Ground state of a quantum tree with seven Dirichlet ends

The wires are BC, CD, CE, CF, FG, GI, HJ, JK, JM, LN, EO, FO, KO, LO of length 1; AB, EH, KL, BO, GO, HO of length 2. On each, the Hamiltonian is −d²/dx². At an end marked O, ψ = 0. At the vertices A to N, ψ is continuous and its outgoing slopes add up to zero. Bound the lowest level λ₁.

Bounds are rounded outwards (lower ones down, upper ones up), and the tabulated energies are rounded up. Gaps come from the printed bounds.

The total length is 26, and cutting AB, CD, GI, JM or LN would isolate a part from O, so rearrangement onto an interval with one free end gives λ₁ ≥ π²/2704 ≥ 0.00365.

The torsion function w solves −w″ = 1. Its vertex values, named after the vertices, obey Σ(own − neighbour's)/ℓ = Σℓ/2, summed over a vertex's wires, of lengths ℓ:

A − B = 2
−A + 4B − 2C = 5
−B + 4C − D − E − F = 2
−2C + 2D = 1
−2C + 5E − H = 4
−2C + 6F − 2G = 3
−2F + 5G − 2I = 4
−E + 4H − 2J = 5
−2G + 2I = 1
−2H + 6J − 2K − 2M = 3
−2J + 5K − L = 4
−K + 5L − 2N = 4
−2J + 2M = 1
−2L + 2N = 1

So (A, B, C, D, E, F, G, H, I, J, K, L, M, N) = (3376, 2516, 2269, 2484, 1660, 1556, 1754, 2042, 1969, 2179, 1456, 1202, 2394, 1417)/430.

wire | ℓ | w, with x from the first end | maximum | ∫w | ∫w²
AB | 2 | 1688/215 − x²/2 | 7.851 at A | 14.369 | 103.95
BC | 1 | 1258/215 − 16x/215 − x²/2 | 5.851 at B | 5.647 | 31.92
CD | 1 | 2269/430 + x − x²/2 | 5.777 at D | 5.610 | 31.50
CE | 1 | 2269/430 − 197x/215 − x²/2 | 5.277 at C | 4.652 | 21.81
CF | 1 | 2269/430 − 249x/215 − x²/2 | 5.277 at C | 4.531 | 20.76
EH | 2 | 166/43 + 621x/430 − x²/2 | 4.903 at x = 621/430 | 9.276 | 43.20
FG | 1 | 778/215 + 413x/430 − x²/2 | 4.080 at x = 413/430 | 3.932 | 15.48
GI | 1 | 877/215 + x − x²/2 | 4.579 at I | 4.412 | 19.49
HJ | 1 | 1021/215 + 176x/215 − x²/2 | 5.084 at x = 176/215 | 4.991 | 24.92
JK | 1 | 2179/430 − 254x/215 − x²/2 | 5.067 at J | 4.310 | 18.81
JM | 1 | 2179/430 + x − x²/2 | 5.567 at M | 5.401 | 29.19
KL | 2 | 728/215 + 303x/430 − x²/2 | 3.634 at x = 303/430 | 6.848 | 23.55
LN | 1 | 601/215 + x − x²/2 | 3.295 at N | 3.129 | 9.81
BO | 2 | 1258/215 − 414x/215 − x²/2 | 5.851 at B | 6.518 | 26.99
EO | 1 | 166/43 − 289x/86 − x²/2 | 166/43 at E | 2.014 | 5.30
FO | 1 | 778/215 − 1341x/430 − x²/2 | 3.619 at F | 1.893 | 4.67
GO | 2 | 877/215 − 447x/430 − x²/2 | 4.079 at G | 4.746 | 14.08
HO | 2 | 1021/215 − 591x/430 − x²/2 | 4.749 at H | 5.416 | 18.47
KO | 1 | 728/215 − 1241x/430 − x²/2 | 3.386 at K | 1.776 | 4.11
LO | 1 | 601/215 − 987x/430 − x²/2 | 2.795 at L | 1.481 | 2.85

For a positive function, the least value of −w″/w is a lower bound (Barta), so λ₁ ≥ 1/max w ≥ 0.1273. As a trial state, w gives λ₁ ≤ ∫w/∫w² ≈ 100.95/470.86, at most 0.2144.

Grounding one more vertex (ψ = 0 there) gives a lowest level of at most λ₂. The new torsion function peaks at 5.447 for A, 5.292 for B, 5.036 for C, 6.294 for D, 13/2 for E, 6.583 for F, 7.273 for G, 7.430 for H, 7.542 for I, 7.611 for J, 240/31 for K, 7.826 for L, 7.722 for M and 7.839 for N. With C grounded it has A = 13/3, B = 7/3, D = 1/2, E = 220/139, F = 19/14, G = 18/7, H = 544/139, I = 43/14, J = 1261/278, K = 439/139, L = 378/139, M = 700/139, N = 895/278 and peaks at M, so Barta gives λ₂ ≥ 0.198.

The energy of w is 100.95/470.86 ≈ 0.2144, and its variance is 26/470.86 − 0.2144² ≈ 0.00925. Temple's inequality needs λ₂ above that energy, so 0.198 is of no use with w. Each further step solves −v″ = w and replaces w by v. The table gives its energy and variance, and Temple's bound both with λ₂ ≥ 0.198 and with λ₂ ≥ 0.287, which an exact count of levels proves.

step | upper | variance | lower, with 0.198 | with 0.287 | smaller gap/upper | time so far
1 | 0.2144 | 0.00925 | no bound | 0.0869 | 59% | <1 ms
2 | 0.2021 | 0.000851 | no bound | 0.1920 | 5.0% | 4 ms
3 | 0.1979 | 0.000322 | no bound | 0.1942 | 1.9% | 7 ms
4 | 0.196093 | 0.0001374 | 0.1240 | 0.1945 | 0.81% | 10 ms

With the bound on λ₂ at 1.46 times the last energy, this converges slowly. On a wire of length ℓ, a solution of energy k² is fixed by its end values, which allows an exact count. The number of levels below k² is Σ⌊kℓ/π⌋ plus the number of negative Gaussian pivots of the vertex matrix with diagonal Σ cot kℓ and off-diagonals −1/sin kℓ.

Here every kℓ is below π, so only the pivots count.

k | pivots, A to N | count
0.4412 | 0.823, 1.72, 5.29, 1.08, 3.03, 2.96, 3.20, 2.81, 0.316, 3.84, 3.63, 4.60, 0.074, 0.011 | 0
0.4413 | 0.822, 1.72, 5.29, 1.08, 3.02, 2.95, 3.20, 2.80, 0.313, 3.83, 3.62, 4.59, 0.062, −0.171 | 1

The count alone gives 0.194657 ≤ λ₁ ≤ 0.194746.